Power iteration with two-sided bounds for the Bose–Hubbard model on a sawtooth ring of three triangles

The bonds ⟨ij⟩ are 1–2, 1–3, 1–5, 1–6, 2–3, 3–4, 3–5, 4–5, 5–6. N bosons have H = −Σ t(bᵢ†bⱼ + bⱼ†bᵢ) + Σ U nᵢ(nᵢ − 1)/2. Enclose the lowest eigenvalue E₀ for
  (a) N = 2; t = 1; U = 6 on sites 1, 3, 5 and 8 elsewhere
  (b) N = 2; t = 1; U = 1
  (c) N = 2; t = 1; U = 8 on sites 1, 3, 5 and 12 elsewhere
  (d) N = 2; t = 2; U = 1

Bounds are rounded outwards (lower ones down, upper ones up). Percentages come from the rounded numbers as printed.

(a) Use the symmetric wavefunction ψ of the N positions, labelled by the sites' occupations. A hop from a site with n bosons then carries a factor n. No off-diagonal element is positive, so by Perron–Frobenius some ground state is nonnegative and has every symmetry. Up to the site permutations (1 3 5)(2 4 6) and (1 3)(4 6), the amplitudes (with their weights) are ψ₁ on 200000 (3), ψ₂ on 110000 (12), ψ₃ on 101000 (6), ψ₄ on 100100 (6), ψ₅ on 020000 (3), ψ₆ on 010100 (6). The weight w counts the configurations that share an amplitude, times N!/Π nᵢ!. H is symmetric for the squared norm Σ wψ², and ⟨H⟩ = Σ wψ(Hψ)/Σ wψ². On the amplitudes, H acts as
  (Hψ)₁ = 6ψ₁ − 4ψ₂ − 4ψ₃
  (Hψ)₂ = −ψ₁ − ψ₂ − ψ₃ − ψ₄ − ψ₅ − ψ₆
  (Hψ)₃ = −2ψ₁ − 2ψ₂ − 2ψ₃ − 2ψ₄
  (Hψ)₄ = −2ψ₂ − 2ψ₃ − 2ψ₆
  (Hψ)₅ = −4ψ₂ + 8ψ₅
  (Hψ)₆ = −2ψ₂ − 2ψ₄

For any positive ψ, E₀ lies between the least and the greatest ratio Hψ/ψ (Collatz–Wielandt), taken entry by entry. A well-chosen constant minus H amplifies the ground state. Apply 6 − H repeatedly, removing common factors. Each row gives valid bounds, rounded outwards, with the first entry that sets each, and the best are kept:
ψ | Hψ | least ratio | greatest ratio
(1, 1, 1, 1, 1, 1) | (−2, −6, −8, −6, 4, −4) | −8.0000 (ψ₃) | 4.0000 (ψ₅)
(4, 6, 7, 6, 1, 5) | (−28, −29, −46, −36, −16, −24) | −16.0000 (ψ₅) | −4.8000 (ψ₆)
(52, 65, 88, 72, 22, 54) | (−300, −353, −554, −414, −84, −274) | −6.2955 (ψ₃) | −3.8181 (ψ₅)
The last ψ has ⟨H⟩ = (−46800 − 275340 − 292512 − 178848 − 5544 − 88776)/(8112 + 50700 + 46464 + 31104 + 1452 + 17496) ≤ −5.7157.

Hence −6.2955 ≤ E₀ ≤ −5.7157, a gap of 10% of the trial energy's depth below the best unsymmetrized configuration (at 0). Numerically (uncertified) E₀ ≈ −5.7587, so the lower bound has 93% of the slack.

(b) Now
  (Hψ)₁ = ψ₁ − 4ψ₂ − 4ψ₃
  (Hψ)₂ = −ψ₁ − ψ₂ − ψ₃ − ψ₄ − ψ₅ − ψ₆
  (Hψ)₃ = −2ψ₁ − 2ψ₂ − 2ψ₃ − 2ψ₄
  (Hψ)₄ = −2ψ₂ − 2ψ₃ − 2ψ₆
  (Hψ)₅ = −4ψ₂ + ψ₅
  (Hψ)₆ = −2ψ₂ − 2ψ₄

Apply 1 − H repeatedly:
ψ | Hψ | least ratio | greatest ratio
(1, 1, 1, 1, 1, 1) | (−7, −6, −8, −6, −3, −4) | −8.0000 (ψ₃) | −3.0000 (ψ₅)
(8, 7, 9, 7, 4, 5) | (−56, −40, −62, −42, −24, −28) | −7.0000 (ψ₁) | −5.6000 (ψ₆)
(64, 47, 71, 49, 28, 33) | (−408, −292, −462, −302, −160, −192) | −6.5071 (ψ₃) | −5.7142 (ψ₅)
(472, 339, 533, 351, 188, 225) | (−3016, −2108, −3390, −2194, −1168, −1380) | −6.3899 (ψ₁) | −6.1333 (ψ₆)
The last ψ has ⟨H⟩ = −30829536/4900926 ≤ −6.2905.

Hence −6.3899 ≤ E₀ ≤ −6.2905, a gap of 1.6% of the trial energy's depth below the best unsymmetrized configuration (at 0). Numerically E₀ ≈ −6.2919, so the lower bound has 99% of the slack.

(c) Now
  (Hψ)₁ = 8ψ₁ − 4ψ₂ − 4ψ₃
  (Hψ)₂ = −ψ₁ − ψ₂ − ψ₃ − ψ₄ − ψ₅ − ψ₆
  (Hψ)₃ = −2ψ₁ − 2ψ₂ − 2ψ₃ − 2ψ₄
  (Hψ)₄ = −2ψ₂ − 2ψ₃ − 2ψ₆
  (Hψ)₅ = −4ψ₂ + 12ψ₅
  (Hψ)₆ = −2ψ₂ − 2ψ₄

Apply 9 − H repeatedly:
ψ | Hψ | least ratio | greatest ratio
(1, 1, 1, 1, 1, 1) | (0, −6, −8, −6, 8, −4) | −8.0000 (ψ₃) | 8.0000 (ψ₅)
(9, 15, 17, 15, 1, 13) | (−56, −70, −112, −90, −48, −60) | −48.0000 (ψ₅) | −4.6153 (ψ₆)
(137, 205, 265, 225, 57, 177) | (−784, −1066, −1664, −1294, −136, −860) | −6.2793 (ψ₃) | −2.3859 (ψ₅)
The last ψ has ⟨H⟩ = −8273820/1483428 ≤ −5.5775.

Hence −6.2793 ≤ E₀ ≤ −5.5775, a gap of 13% of the trial energy's depth below the best unsymmetrized configuration (at 0). Numerically E₀ ≈ −5.6421, so the lower bound has 91% of the slack.

(d) Now
  (Hψ)₁ = ψ₁ − 8ψ₂ − 8ψ₃
  (Hψ)₂ = −2ψ₁ − 2ψ₂ − 2ψ₃ − 2ψ₄ − 2ψ₅ − 2ψ₆
  (Hψ)₃ = −4ψ₁ − 4ψ₂ − 4ψ₃ − 4ψ₄
  (Hψ)₄ = −4ψ₂ − 4ψ₃ − 4ψ₆
  (Hψ)₅ = −8ψ₂ + ψ₅
  (Hψ)₆ = −4ψ₂ − 4ψ₄

Apply 1 − H repeatedly:
ψ | Hψ | least ratio | greatest ratio
(1, 1, 1, 1, 1, 1) | (−15, −12, −16, −12, −7, −8) | −16.0000 (ψ₃) | −7.0000 (ψ₅)
(16, 13, 17, 13, 8, 9) | (−224, −152, −236, −156, −96, −104) | −14.0000 (ψ₁) | −11.5555 (ψ₆)
(240, 165, 253, 169, 104, 113) | (−3104, −2088, −3308, −2124, −1216, −1336) | −13.0751 (ψ₃) | −11.6923 (ψ₅)
The last ψ has ⟨H⟩ = −14829600/1163982 ≤ −12.7404.

Hence −13.0751 ≤ E₀ ≤ −12.7404, a gap of 2.6% of the trial energy's depth below the best unsymmetrized configuration (at 0). Numerically E₀ ≈ −12.7546, so the lower bound has 96% of the slack.